Bottom of the lowest band, from local energies, in a tetragonal lattice with space group P4̄2m

A particle in the infinite continuum has H = −∇² + V, where

V = −0.2 C₁ − 0.1 C₂ − 0.2 C₃
C₁ = cos z
C₂ = cos x + cos y
C₃ = sin x sin y sin z

The coordinates are the phases bᵢ·r of the cell's reciprocal basis, so ∇² = ∂x² + ∂y² + 0.25∂z², with energies in units of ħ²b₁²/2m. Reciprocal vectors G = (h, j, l) have integer entries, and |G|² = h² + j² + 0.25l². Bound the least energy E₀, which is measured from V's mean.

Bounds are rounded outwards (lower ones down, upper ones up). Percentages come from the printed numbers.

Term by term V ≥ −(0.2×1 + 0.1×2 + 0.2×1) = −0.6, and subdividing the cell proves V ≥ v = −0.401. To improve on E₀ ≥ −0.401, write H = (∇ + ∇S)†·(∇ + ∇S) + ε, with S real and periodic. Here ε = V + ∇²S − |∇S|² is the local energy of exp(−S). The first term is nonnegative and annihilates exp(−S), so min ε ≤ E₀ ≤ max ε (Barta).

Build S from C₁, C₂ and C₃. Each symmetrized wave C below has −∇²C = tC, so its coefficient in ∇Cᵢ·∇Cⱼ is that in CᵢCⱼ times (tᵢ + tⱼ − t)/2.

wave | t | size at most
C₁ | 0.25 | 1
C₂ | 1 | 2
C₃ | 2.25 | 1
C₄ = cos 2z | 1 | 1
C₅ = cos x cos z + cos y cos z | 1.25 | 2
C₆ = cos x cos y | 2 | 1
C₇ = sin x sin y sin 2z | 3 | 1
C₈ = cos 2x + cos 2y | 4 | 2
C₉ = cos 2x cos 2z + cos 2y cos 2z | 5 | 2
C₁₀ = sin 2x sin y sin z + sin x sin 2y sin z | 5.25 | 2
C₁₁ = cos 2x cos 2y | 8 | 1
C₁₂ = cos 2x cos 2y cos 2z | 9 | 1

C₁² = 1/2 + (1/2) C₄, so |∇C₁|² = 1/8 − (1/8) C₄
C₁C₂ = C₅, so ∇C₁·∇C₂ = 0
C₁C₃ = (1/2) C₇, so ∇C₁·∇C₃ = −(1/8) C₇
C₂² = 1 + 2 C₆ + (1/2) C₈, so |∇C₂|² = 1 − (1/2) C₈
C₂C₃ = (1/2) C₁₀, so ∇C₂·∇C₃ = −(1/2) C₁₀
C₃² = 1/8 − (1/8) C₄ − (1/8) C₈ + (1/8) C₉ + (1/8) C₁₁ − (1/8) C₁₂, so |∇C₃|² = 9/32 − (7/32) C₄ − (1/32) C₈ − (1/32) C₉ − (7/32) C₁₁ + (9/32) C₁₂

For S = s₁C₁ + s₂C₂ + s₃C₃, ε has mean −0.125 s₁² − s₂² − 0.28125 s₃², and its terms include C₁ times −0.2 − 0.25 s₁, C₂ times −0.1 − s₂ and C₃ times −0.2 − 2.25 s₃.

The coefficients −0.8, −0.1 and −4/45 would make ∇²S cancel V. Tuned for a term-by-term estimate, S = −0.46 C₁ − 0.1 C₂ − 0.089 C₃ gives
ε = −0.03867778125 − 0.085 C₁ + 0.00025 C₃ + 0.02818271875 C₄ + 0.010235 C₇ + 0.00524753125 C₈ + 0.00024753125 C₉ + 0.0089 C₁₀ + 0.00173271875 C₁₁ − 0.00222778125 C₁₂.
The waves add up to at most 0.15642 in size, so E₀ ≥ −0.1951.

Tuned for the true minimum, S = −0.48 C₁ − 0.095 C₂ − 0.081 C₃ gives
ε = −0.03967028125 − 0.08 C₁ − 0.005 C₂ − 0.01775 C₃ + 0.03023521875 C₄ + 0.00972 C₇ + 0.00471753125 C₈ + 0.00020503125 C₉ + 0.007695 C₁₀ + 0.00143521875 C₁₁ − 0.00184528125 C₁₂.
Subdivision proves −0.1117 ≤ ε ≤ 0.091 everywhere.

Since min ε is concave in S, it can be maximized numerically, and then proved by subdivision. The listed waves join S in order of their terms' sizes in the last ε above. The shortfall is measured from the upper end of −0.077160 ≤ E₀ ≤ −0.077159, which Ritz's method and a Schur complement give in 615 fully symmetric functions (the ground state is positive, so it has that symmetry).

waves in S | rounded coefficients of C₁, C₂, C₃ | E₀ ≥ | relative shortfall | time
C₁, C₂ and C₃ | −0.48, −0.094, −0.081 | −0.1116 | 45% | 75 ms
+ C₄, C₁₀ | −0.61, −0.096, −0.084 | −0.0965 | 25% | 0.1 s
+ C₇, C₈, C₁₂ | −0.62, −0.099, −0.088 | −0.0849 | 10% | 0.5 s
+ C₅, C₆, C₉, C₁₁ | −0.62, −0.099, −0.088 | −0.0837 | 8.5% | 0.6 s
+ 12 more from the previous row's ε | −0.70, −0.099, −0.089 | −0.07805 | 1.2% | 0.9 s
+ 24 more from the previous row's ε | −0.71, −0.100, −0.089 | −0.07728 | 0.16% | 2.1 s

Second-order perturbation theory gives −0.2²×(1/2)/0.25 − 0.1²×1/1 − 0.2²×(1/8)/2.25 ≈ −0.09222, which is provably too low, by about 20% of |E₀|.

Scale V by λ, and compare the first row's bound and relative shortfall with those of the Schur complement on the 10 functions of least t, which lowers λV among the rest to a floor proved afresh for each λ. Barta's bounds use the unrounded coefficients.

λ | E₀ at most | floor of λV | rounded coefficients in S | Barta | Schur
0.25 | −0.005676825 | −0.101 | −0.18, −0.025, −0.022 | −0.01084 (91%) | −0.005676869 (0.00078%)
1 | −0.077159 | −0.401 | −0.48, −0.094, −0.081 | −0.1116 (45%) | −0.077187 (0.036%)
4 | −0.6661 | −1.61 | −1.0, −0.29, −0.25 | −0.804 (21%) | −0.6714 (0.80%)
16 | −4.19 | −6.41 | −2.1, −0.70, −0.62 | −4.50 (7.4%) | −5.06 (21%)

Barta's bound is the higher only at λ = 16.